Rotational levels of ²⁰²Hg⁷⁹Br up to J = 80

For the ²Σ⁺ state of ²⁰²Hg⁷⁹Br, with electron spin ignored, let ρ = r/(2.552 Å) > 0 be the scaled bond length and z = 1 − 1/ρ. At rotational quantum number J, in cm⁻¹,

H_J = 0.04561(−d²/dρ² + J(J + 1)/ρ²) + V, V = 170000z² − 422000z³ + 40000z⁴ − 4274000z⁵ + 17000000z⁶.

The constant B = 0.04561 belongs to the reduced mass 56.746 u. V was fitted to CCSD(T)/def2-TZVPP energies from 2.40 to 2.98 Å (rms error 1 cm⁻¹ about its unrounded minimum) and made to keep a single well outside that range; the rounded numbers define H_J.

Bound the lowest eigenvalue E(J) for J ≤ 80, and the rotational constant B₀ = 0.04561⟨1/ρ²⟩ of the J = 0 state. All claims are about this model, not about experiment.

Bounds, including the coefficients of linear ones, the range of B₀'s percentage change and any figure marked "at least", are rounded outwards (lower ones down, upper ones up). Gaps and percentages come from the printed numbers.

By Sturm's theorem V ≥ 65190z² for all z < 1. The right side is Kratzer's potential, 65190/ρ² − 130380/ρ + 65190. Its 1/ρ² term joins the centrifugal one, leaving a Coulomb problem at any J. With g = 65190/0.04561 = 1429291.82 and n = ½ + √(g + (J + ½)²),

E(J) ≥ 65190·(1 − g/n²).

At J = 0, n = 1196.030038 and E ≥ 54.5; at J = 80, n = 1198.737068 and E ≥ 348.3. The curve 65000z², also under V and with its own g = 1425126.07, gives a lower bound β on the next level when n is raised by 1.

Trial functions ρ^p exp(−bρ) have rational moments. For J = 0 take p = 1925.9 and b = 1923, so that (3851.8 − k)⟨zᵏ⁺¹⟩ = (5.8 − 2k)⟨zᵏ⟩ + k⟨zᵏ⁻¹⟩ and ⟨z⟩ = 0.00151, ⟨z²⟩ = 0.00026117, ⟨z³⟩ = 9.04×10⁻⁷, ⟨z⁴⟩ = 2.04×10⁻⁷, ⟨z⁵⟩ = 8.24×10⁻¹⁰ and ⟨z⁶⟩ = 2.64×10⁻¹⁰. The kinetic energy is 0.04561·1923²/3850.8 = 43.799 and ⟨V⟩ = 44.399 − 0.382 + 0.008 − 0.004 + 0.004. The sum ε, rounded up below, is an upper bound, and with the variance σ² Temple's lower bound is ε − σ²/(β − ε).

J | Kratzer's bound | p | b | ε | σ² | β | Temple's bound
0 | 54.5 | 1925.9 | 1923 | 87.83 | 19.7 | 163 | 87.56
20 | 73.6 | 1923.1 | 1920 | 106.93 | 19.8 | 182.1 | 106.66
40 | 129.1 | 1923.7 | 1920 | 162.39 | 19.7 | 237.4 | 162.12
60 | 220.8 | 1919.8 | 1915 | 254.14 | 19.7 | 328.9 | 253.87
80 | 348.3 | 1916.25 | 1910 | 382.06 | 19.7 | 456.1 | 381.78

At J = 80 the gap between the bounds, relative to the rotational energy 294.2, is 11% with Kratzer's curve (200 ms) and 0.095% with Temple's (70 ms, given β). Mixing in the powers ρ^(p−2) to ρ^(p+2) gives [382.01237, 382.01279], or 0.00014% (3 ms, given β, p and b), and with ρ^(p−4) to ρ^(p+4) the gap is 6.8×10⁻⁷% (8 ms). Those nine functions give 87.788772 ≤ E(0) ≤ 87.788773, 106.890293 ≤ E(20) ≤ 106.890295, 162.350994 ≤ E(40) ≤ 162.350996, 254.098542 ≤ E(60) ≤ 254.098543 and 382.012749 ≤ E(80) ≤ 382.012751.

H_J is linear in λ = J(J + 1), so E is a minimum of linear functions and concave in λ. It lies above the chord from λ = 0 to 6480, and below the line given by the J = 0 trial function, whose ⟨1/ρ²⟩ is 3846²/(3851.8·3850.8). For all 81 values of J at once,

87.788 + 0.0454049λ ≤ E(J) ≤ 87.83 + 0.0454846λ.

At J = 40 (λ = 1640) this reads 162.252036 ≤ E ≤ 162.424744. The chord loses 0.099 there, against 33 for Kratzer's curve.

B₀ is the slope at λ = 0, so it lies between the slopes of the chords on either side. The operator is just as well defined for the unphysical λ = ±¼. Thirteen functions give E ≥ 87.77740142667 at λ = −¼, E ≤ 87.78877267470 at 0 and E ≥ 87.80014392091 at ¼, so 0.0454849848 ≤ B₀ ≤ 0.0454849922. Zero-point motion thus changes the rotational constant of ²⁰²Hg⁷⁹Br by −0.2741% to −0.2740%. Dunham's first-order estimate, with ω = 2√(0.04561·170000) and a₁ = −422000/170000 − 2, is B + 3B²(1 + a₁)/ω = 0.04548660, too high by at least 1.6×10⁻⁶.

Concavity also makes the rigid rotor E(0) + B₀λ an upper bound. Its certified excess, beside the usual centrifugal estimate (0.04561²/170000)λ², is:

J | excess | estimate
20 | [0.0021706, 0.0021768] | 0.0021586
40 | [0.033151, 0.033167] | 0.032912
60 | [0.165273, 0.165303] | 0.16392
80 | [0.518722, 0.518774] | 0.51383

At J = 80 the estimate is too low by at least 0.0048.

Gaps and ratios use the printed bounds unless stated. Intermediate decimals and uncertified values are each rounded from full precision.